Building the Kantorovich potential of four electrons on 7 sites of a body-centred cubic lattice

A finite lattice model has four electrons, at most one per site. With coordinates in units of 1/√3, the sites are A (0,1,0), B (1,2,1), C (2,1,2), D (0,3,2), E (1,0,3), F (3,2,3), G (2,1,4). The screened pair energy 200 exp(−r/3)/r is rounded to w = 143, 118, 71, 55, 51, 34, 33 at squared distances r² = 1, 4/3, 8/3, 11/3, 4, 19/3, 20/3. The mean occupations are ρ = A 0.4, B 0.4, C 0.8, D 0.4, E 0.8, F 0.4, G 0.8. A plan is a mixture of configurations (lists of occupied sites) with these means, and V is the least mean repulsion of any plan. No quantum state with these occupations has less.

The pair energies are
    B   C   D   E   F   G
A 143  71  71  55  34  33
B     143 143  71  71  55
C          71 143 143 118
D              55  55  51
E                  71 143
F                     143

Given any potential u on the sites, call a configuration's repulsion minus its sum of u its net energy. If c is the lowest of the 35 net energies, averaging gives V ≥ c + Σ u_i ρ_i. Start from the Hartree potential Σ_{j≠i} w_ij ρ_j, rounded: u = A 226, B 358, C 380, D 249, E 330, F 350, G 322. The lowest is BDEF, with c = 466 − 358 − 249 − 330 − 350 = −821, so V ≥ −821 + 1298.8 = 477.8.

If every lowest configuration has at most k electrons in a set S, but ρ(S) > k, raising u on S by δ gains δ(ρ(S) − k), until a fuller configuration ties. Each step scans many sets for an S with a large gain. It lists the configurations that are lowest, then one that ties with them soonest and its present net energy. A site written twice counts double, and is raised by 2δ.
1. S = CDEG has ρ = 2.8 but gets 2 from BDEF. CDEF has 3 there, at 538 − 380 − 249 − 330 − 350 = −771, so δ = 50. Now u = (226, 358, 430, 299, 380, 350, 372), c = −921, V ≥ 517.8.
2. S = ABCE has ρ = 2.4 but gets 2 from BDEF, CDEF. BCEF has 3 there, at 642 − 358 − 430 − 380 − 350 = −876, so δ = 45. Now u = (271, 403, 475, 299, 425, 350, 372), c = −1011, V ≥ 535.8.
3. S = G has ρ = 0.8 but gets none from BCEF, BDEF, CDEF. ACDG has 1 there, at 415 − 271 − 475 − 299 − 372 = −1002, so δ = 9. Now u = (271, 403, 475, 299, 425, 350, 381), c = −1011, V ≥ 543.
4. S = AEFG has ρ = 2.4 but gets 2 from ACDG, BCEF, BCEG, BDEF, CDEF. BEFG has 3 there, at 554 − 403 − 425 − 350 − 381 = −1005, so δ = 6. Now u = (277, 403, 475, 299, 431, 356, 387), c = −1023, V ≥ 545.4.
5. S = AE has ρ = 1.2 but gets 1 from ACDG, BCEF, BCEG, BDEF, BEFG, CDEF. ABEF has 2 there, at 445 − 277 − 403 − 431 − 356 = −1022, so δ = 1. Now u = (278, 403, 475, 299, 432, 356, 387), c = −1024, V ≥ 545.6.
6. S = ACDEEFGG has ρ = 5.2 but gets at most 5 from ABEF, ACDG, ACEF, ADEF, BCEF, BCEG, BDEF, BEFG, CDEF. CDEG has 6 there, at 581 − 475 − 299 − 432 − 387 = −1012, so δ = 12. Now u = (290, 403, 487, 311, 456, 368, 411), c = −1084, V ≥ 548.

The lowest configurations can now be mixed into ρ, and such a plan attains the bound:
probability | configuration | repulsion | sum of u
0.2 | ACDG | 71 + 71 + 33 + 71 + 118 + 51 = 415 | 1499
0.2 | ACEF | 71 + 55 + 34 + 143 + 143 + 71 = 517 | 1601
0.2 | BCEG | 143 + 71 + 55 + 143 + 118 + 143 = 673 | 1757
0.2 | BEFG | 71 + 71 + 55 + 71 + 143 + 143 = 554 | 1638
0.2 | CDEG | 71 + 143 + 118 + 55 + 51 + 143 = 581 | 1665
Hence V = 0.2·415 + 0.2·517 + 0.2·673 + 0.2·554 + 0.2·581 = 548, which is 101.12 below the mean field, Σ_{i<j} w_ij ρ_i ρ_j = 649.12. Relative to that 101.12, the gap was 69% initially, 30% after step 1, 4.9% after step 3 and 2.4% after step 5.

Since c doesn't depend on ρ, the same u is a tangent bound for every other density:
charge moved | tangent bound | exact | an optimal plan
0.2 from A to B | 548 + 0.2·113 = 570.6 | 570.6 | 0.4 BCEG + 0.2 ACDG + 0.2 BEFG + 0.2 CDEF
0.2 from C to G | 548 − 0.2·76 = 532.8 | 533.4 | 0.4 BEFG + 0.2 ACDG + 0.2 ACEG + 0.2 CDEG
0.4 from B to F | 548 − 0.4·35 = 534 | 580.2 | 0.2 ACFG + 0.2 AEFG + 0.2 CDEF + 0.2 CDEG + 0.2 CEFG
0.6 from E to F | 548 − 0.6·88 = 495.2 | 559 | 0.2 ACDF + 0.2 ACFG + 0.2 BCFG + 0.2 BEFG + 0.2 CDFG